Ground-state phase diagram of the hard-core lattice gas on the ruby lattice

The infinite ruby lattice has sites (−1,−1), (2,−1), (1,1), (3,1), (−1,2), (1,3), repeated with periods (5,0) and (0,5), with metric R² = x² + xy + y². Each site has an occupation n = 0 or 1, and H = Σ V nᵢnⱼ − Σ μ nᵢ, counting each pair once, with couplings labelled by symmetry class. No two particles may form a pair of class 1, 2 or 3.

class | R² | example | pairs per site
1 | 3 | (2,−1) to (1,1) | 1
2 | 4 | (1,1) to (3,1) | 1
3 | 7 | (4,−1) to (1,1) | 1
4 | 9 | (−2,1) to (1,1) | 1
5 | 12 | (−1,−1) to (1,1) | 1/2

Bound the ground-state energy per site, E₀, for all real V₄, V₅ and μ.

With spatial averages θ = ⟨n⟩ and P = ⟨nᵢnⱼ⟩, the energy per site is E = −μθ + V₄P₄ + (1/2)V₅P₅. An inequality that holds in every state of a small cluster can be averaged over all the cluster's symmetry images. That makes it a linear constraint on these moments in any configuration, periodic or not. Below, a, b, c, … are the values on a cluster's sites, in order, and brackets give the classes of their pairs.

On the right triangle a (2,−1), b (−2,1), c (1,1) [ac excluded; bc in class 4; ab in 5], the integer N = a−b+c has ⟨N⟩ = θ and ⟨N²⟩ = 3θ − 2P₄ − 2P₅, so N(N−1) ≥ 0 gives L₁ = θ − P₄ − P₅ ≥ 0.
On the rectangle a (2,−1), b (4,−1), c (1,1), d (3,1) [all pairs excluded], only one particle fits, so L₂ = 1 − 4θ ≥ 0.
On a (1,−2), b (4,−1), c (1,1), d (3,1) [bc, bd, cd excluded; ac in 4; ab in a further class 6, with R² = 13; ad in a further class 7, with R² = 19], N = b+c+d−a has ⟨N⟩ = 2θ and ⟨N²⟩ = 4θ − 2P₄ − 2P₆ − 2P₇, so N(N−1) ≥ 0 gives θ − P₄ − P₆ − P₇ ≥ 0. On a (4,−1), b (1,1), c (3,1), d (−1,2), e (1,3), f (2,4) [ab, ac, bc, bd, be, ce, cf, de, ef excluded; ae, bf, cd in 6; ad, af, df in 7], N = a+b+c+d+e+f has ⟨N⟩ = 6θ and ⟨N²⟩ = 6θ + 6P₆ + 6P₇, so (N−1)(N−2) ≥ 0 gives 1 − 6θ + 3P₆ + 3P₇ ≥ 0. Adding these two with weights 3 and 1 cancels P₆ and P₇ and leaves L₃ = 1 − 3θ − 3P₄ ≥ 0.
On the regular hexagon a (1,−2), b (−1,−1), c (2,−1), d (−2,1), e (1,1), f (−1,2) [ab, ac, bd, ce, df, ef excluded; ad, ae, bc, bf, cf, de in 4; af, be, cd in 5], N = a+b+c+d+e+f has ⟨N⟩ = 6θ and ⟨N²⟩ = 6θ + 12P₄ + 6P₅, so (N−1)(N−2) ≥ 0 gives L₄ = 1 − 6θ + 6P₄ + 3P₅ ≥ 0.
On a (1,−2), b (2,−1), c (4,−1), d (1,1), e (3,1), f (−1,2), g (1,3), add these lines, whose means follow the arrows:
  a + f − (b + c + d + e + g) → −3θ
  −(ad + bf) → −2P₄
  −af → −P₅
  bg + cg − (ac + ef) → 0, in class 6
Over 21 allowed states the least sum is −1, so L₅ = 1 − 3θ − 2P₄ − P₅ ≥ 0.

These, with the obvious P₄ ≥ 0 and P₅ ≥ 0, enclose a polytope with 8 vertices. As E is linear, its least value at a vertex bounds E₀ from below.

vertex | k with Lₖ = 0 | θ | P₄ | P₅ | E
I | 4 | 1/6 | 0 | 0 | −μ/6
II | 1 | 0 | 0 | 0 | 0
III | 2, 3, 4 | 1/4 | 1/12 | 0 | (V₄ − 3μ)/12
IV | 1, 3 | 1/6 | 1/6 | 0 | (V₄ − μ)/6
V | 1, 2, 5 | 1/4 | 0 | 1/4 | (V₅ − 2μ)/8
VI | 2, 4 | 1/4 | 0 | 1/6 | (V₅ − 3μ)/12
VII | 2, 3, 5 | 1/4 | 1/12 | 1/12 | (2V₄ + V₅ − 6μ)/24
VIII | 1, 3, 5 | 2/9 | 1/9 | 1/9 | (2V₄ + V₅ − 4μ)/18

Periodic structures realize these:
I: particles only where x ≡ 2 mod 5 (6-site cell).
II: the empty lattice.
III: particles only at (−1,−3), (3,1), (−1,4), with periods (5,0), (−5,10) (12-site cell).
IV: particles only where 4x − y ≡ 2, 14 mod 15 (18-site cell).
V: particles only at (6,−2), (−1,−1), (1,1), (4,2), (−3,4), (3,6), with periods (10,0), (0,10) (24-site cell).
VI: particles only at (4,−3), (−7,1), (1,1), (6,1), (2,4), (1,8), with periods (5,5), (10,−10) (24-site cell).

No structure was found for VII or VIII, so the bounds do not meet everywhere. At μ = 1, V₄ = −1, V₅ = −1, for example, VIII and V give −7/18 ≤ E₀ ≤ −3/8, a gap of 3.7% of the range of the realized vertices' energies, −3/8 to 0. A structure found away from the vertices narrows this gap. A realized vertex is a ground state wherever no adjacent vertex (in brackets) is lower:
I: μ ≥ 0 (II), V₄ ≥ μ (III), V₅ ≥ μ (VI).
II: μ ≤ 0 (I), V₄ ≥ μ (IV), V₅ ≥ 2μ (V).
III: μ ≥ V₄ (I), V₄ + μ ≥ 0 (IV), V₅ ≥ V₄ (VI), V₅ ≥ 0 (VII).
IV: μ ≥ V₄ (II), V₄ + μ ≤ 0 (III), V₅ ≥ V₄ + μ (VIII).
V: 2μ ≥ V₅ (II), V₅ ≤ 0 (VI), V₄ ≥ V₅ (VII), 8V₄ + 2μ ≥ 5V₅ (VIII).
VI: μ ≥ V₅ (I), V₄ ≥ V₅ (III), V₅ ≥ 0 (V).

The last table starts from the box in which each moment has its own range, and admits the Lₖ by cluster size. It counts the region's vertices and those that a structure realizes. The searches whose results were kept took 0.2 s, with candidate clusters and inequalities already listed.

inequalities | vertices | realized | relative volume
none | 8 | 1 | 502
up to 3 sites | 4 | 1 | 83.6
up to 4 sites | 4 | 2 | 1.31
up to 6 sites | 7 | 6 | 1.02
up to 7 sites | 8 | 6 | 1.00